A donor in a flat parabolic dot and a perpendicular magnetic field

The confinement has ω_x = 0.25 and ω_y = 1, and B = 1 lies along z. In effective atomic units and without spin, H = ½(p + A)² + 0.03125x² + ½y² − 1/r, with A = (−0.8y, 0.2x). Enclose E, the lowest level with even parity under (x, y) → (−x, −y), in the 2D continuum.

Bounds, including intermediate ones, are rounded outwards (lower ones down, upper ones up), and each ε up to which W ≥ 0 is proved is rounded down. Gaps and percentages come from the printed numbers.

Expanded, H = H₀ − 1/r with H₀ = ½p² + 0.05125x² + 0.82y² + 0.2x p_y − 0.8y p_x. Its normal modes have Ω⁴ − 2.0625Ω² + 0.0625 = 0, or Ω = 0.17539 and 1.4254. So its spectrum in the sector starts at E₀ ≈ 0.8004.

By the diamagnetic inequality, 0.485(p + A)² − 1/r ≥ −2/0.97. The rest of H is at least 0.109, so E ≥ −1.953. Giving 0.3p² to the attraction puts its level n = 1/2 at −2/0.6. Then H₀ − 0.3p² has Ω⁴ − 1.017Ω² + 1.600e-5 = 0, or Ω = 0.0039665 and 1.0085, so it's at least 0.506. Together, E ≥ −2.828. From above, the trial function e^(−λr) with n, m = 1/2, 0 has ⟨H⟩ ≈ 0.5λ² − 2λ + 0.6534/λ², and λ = 2.1 gives E ≤ −1.846.

To prove E ≥ ε, show that H − ε has no negative eigenvalue. For a share t of the kinetic energy, write H − ε = [t(p² + λ²)/2 − 1/r] + W. The bracket is diagonal in the Sturmians, which are Coulomb functions with the common exponent λ and ⟨1/r⟩ = 1. Its entries are tλn − 1, with n = radial nodes + |m| + ½, so only the first few are negative. If W ≥ 0, then W ≥ WP(PWP)⁻¹PW for any projector P (Aronszajn), and with P on a few Sturmians that leaves a finite matrix. For one function φ, with w = ⟨s, Wφ⟩ on each Sturmian s, the determinant changes sign, so that one negative eigenvalue is lifted, if ⟨φ, Wφ⟩ + Σw²/(tλn − 1) < 0. Sturmians left out of a table have w = 0.

Take t = 0.542, λ = 3 and ε = −1.904. Then H₀ − 0.271p² has Ω⁴ − 1.118065Ω² + 0.0007717284 = 0, or Ω = 0.02628046 and 1.057059, so it's at least 0.54166. That is at least ε + tλ²/2 = 0.535, so W ≥ 0. For the single Sturmian φ with n, m = 1/2, 0,
  Wφ = [0.687/r − 2.596 + 0.05125x² + 0.82y² + 0.2x p_y − 0.8y p_x]φ.
The table has each operator's element between s and φ at λ = 1. By scaling, w is their sum with the weights −2.596/3 ≈ −0.865333, 0.05125/3³ ≈ 0.00189815, 0.82/3³ ≈ 0.0303704, 0.2/3 ≈ 0.0666667 and −0.8/3 ≈ −0.266667, plus 0.687 for s = φ.
s (n, m) | overlap | x² | y² | x p_y | y p_x | w | tλn − 1 | w²/(tλn − 1)
1/2, 0 | 1/2 | 3/8 | 3/8 | 0 | 0 | 0.26643 | −0.187 | −0.37960
3/2, 0 | −1/2 | −9/8 | −9/8 | 0 | 0 | 0.39636 | 1.439 | 0.10917
5/2, 0 | 0 | 9/8 | 9/8 | 0 | 0 | 0.036302 | 3.065 | 4.30e-4
5/2, 2 | 0 | 5√6/16 | −5√6/16 | √6/8 | √6/8 | −0.083032 | 3.065 | 0.00225
5/2, −2 | 0 | 5√6/16 | −5√6/16 | −√6/8 | −√6/8 | 0.039443 | 3.065 | 5.08e-4
7/2, 0 | 0 | −3/8 | −3/8 | 0 | 0 | −0.012101 | 4.691 | 3.12e-5
7/2, 2 | 0 | −√30/16 | √30/16 | 0 | 0 | 0.0097468 | 4.691 | 2.03e-5
7/2, −2 | 0 | −√30/16 | √30/16 | 0 | 0 | 0.0097468 | 4.691 | 2.03e-5
The last column and ⟨φ, Wφ⟩ = 0.26643 add up to −7.4e-4 < 0. That lifts the bracket's only negative entry, so E ≥ −1.904.

A mixture φ = Σ c·s does better, at t = 0.53, λ = 3 and ε = −1.88. Then H₀ − 0.265p² has Ω⁴ − 1.1390Ω² + 0.0010693 = 0, or Ω = 0.030653 and 1.0668, so it's at least 0.54872. That covers ε + tλ²/2 = 0.505. With ⟨X⟩ for ⟨s, Xφ⟩ at λ = 3,
  w = ⟨s, Wφ⟩ = 1.41·n·c − 2.62⟨1⟩ + 0.05125⟨x²⟩ + 0.82⟨y²⟩ + 0.2⟨x p_y⟩ − 0.8⟨y p_x⟩.
s (n, m) | c | ⟨1⟩ | ⟨x²⟩ | ⟨y²⟩ | ⟨x p_y⟩ | ⟨y p_x⟩ | w | tλn − 1 | w²/(tλn − 1)
1/2, 0 | 8 | 1.500 | 0.1528 | 0.1528 | 0 | 0 | 1.843 | −0.205 | −16.57
3/2, 0 | −1 | −1.833 | −0.5139 | −0.5139 | 0 | 0 | 2.240 | 1.385 | 3.623
5/2, 0 | 0 | 0.33333 | 0.62500 | 0.62500 | 0 | 0 | −0.3288 | 2.975 | 0.036
5/2, 2 | 0 | 0 | 0.36856 | −0.36856 | 1.0206 | 1.0206 | −0.8957 | 2.975 | 0.2697
5/2, −2 | 0 | 0 | 0.36856 | −0.36856 | −1.0206 | −1.0206 | 0.3290 | 2.975 | 0.036
7/2, 0 | 0 | 0 | −0.3194 | −0.3194 | 0 | 0 | −0.2783 | 4.565 | 0.017
7/2, 2 | 0 | 0 | −0.2409 | 0.2409 | −0.2282 | −0.2282 | 0.3221 | 4.565 | 0.023
7/2, −2 | 0 | 0 | −0.24090 | 0.24090 | 0.22822 | 0.22822 | 0.04826 | 4.565 | 5.1e-4
9/2, 0 | 0 | 0 | 0.05556 | 0.05556 | 0 | 0 | 0.04841 | 6.155 | 3.8e-4
9/2, 2 | 0 | 0 | 0.04392 | −0.04392 | 0 | 0 | −0.03376 | 6.155 | 1.9e-4
9/2, −2 | 0 | 0 | 0.04392 | −0.04392 | 0 | 0 | −0.03376 | 6.155 | 1.9e-4
Here Σ cw = 12.50 and the last column sums to −12.56. Their total is negative, so E ≥ −1.88.

Now P takes all Sturmians with n ≤ N. The upper bound is Rayleigh–Ritz's in the same shells, with its own λ, and both are checked in interval arithmetic.
N | functions | λ | t | lower | upper | gap/binding | seconds, given λ
1/2 | 1 | 2.8 | 0.604 | −1.889 | −1.846 | 0.016 | 0.04
3/2 | 2 | 2.9 | 0.57 | −1.8754 | −1.854 | 0.0080 | 0.02
5/2 | 5 | 2.8 | 0.605 | −1.87146 | −1.8699 | 5.8e-4 | 0.04
9/2 | 13 | 2.8 | 0.605 | −1.871091 | −1.871030 | 2.3e-5 | 0.04
13/2 | 25 | 2.8 | 0.605 | −1.8710739 | −1.8710700 | 1.5e-6 | 0.05
19/2 | 50 | 2.8 | 0.6 | −1.871072054 | −1.871071966 | 3.3e-8 | 0.04
With E₀ ≈ 0.8003905297, the binding energy obeys 2.671462495 ≤ E₀ − E ≤ 2.671462584, and relative gaps use its lower end. The earlier lower bounds fall short of the best upper one by 3.1% (diamagnetic inequality), 36% (shared kinetic energy), 1.2% (one-function projection) and 0.33% (mixture). For a host like CdTe (mass 0.1, permittivity 10) the energy unit is 27.2 meV, so this level lies about 72.7 meV below E₀ at 23.5 T.

Perturbation theory from −2 adds 0.1634 at first order, and −0.02947 (|m| = 0) and −0.02914 (|m| = 2) at second order. Its total, −1.8952, is below the best lower bound by 0.90% of the binding energy.

At N = 9/2 and λ = 2.8, a small t leaves more Sturmians with tλn < 1, and a large t makes W ≥ 0 fail sooner:
t | 1/(tλ) | W ≥ 0 is proved up to ε = | lower
0.06 | 5.95 | 0.540 | none found
0.2 | 1.79 | −0.069 | −1.87147
0.3 | 1.19 | −0.507 | −1.87128
0.6 | 0.595 | −1.846 | −1.871114
0.605 | 0.590 | −1.869 | −1.871091

The best Ritz function's moments (uncertified), with the first trial's in brackets, are ⟨1/r⟩ ≈ 4.21 (4.20), ⟨x²⟩ ≈ 0.163 (0.170), ⟨y²⟩ ≈ 0.146 (0.170) and ⟨L_z⟩ ≈ 0.00455 (0). The weights of abs(m) = 0, 2 and 4 are 0.9969, 0.0030 and 3.3e-5.

Varying a factor on the confining frequencies:
factor | E₀ | binding at least | at most
0.3 | 0.5340 | 2.4809 | 2.4811
0.7 | 0.6644 | 2.5767 | 2.5768
1 | 0.8004 | 2.6714 | 2.6715
1.4 | 1.008 | 2.8073 | 2.8074

The sector's lowest level of H + gy² is concave in g, and its slope is the mean ⟨y²⟩. So the chords between lower bounds at ±g and E ≤ −1.871071966 enclose that mean.
g | lower at g | lower at −g | mean ≥ | ≤
0.009 | −1.869756084 | −1.872390897 | 0.14620 | 0.14655
0.0009 | −1.870940329 | −1.871203809 | 0.14626 | 0.14650
0.00009 | −1.871058881 | −1.871085229 | 0.1453 | 0.1474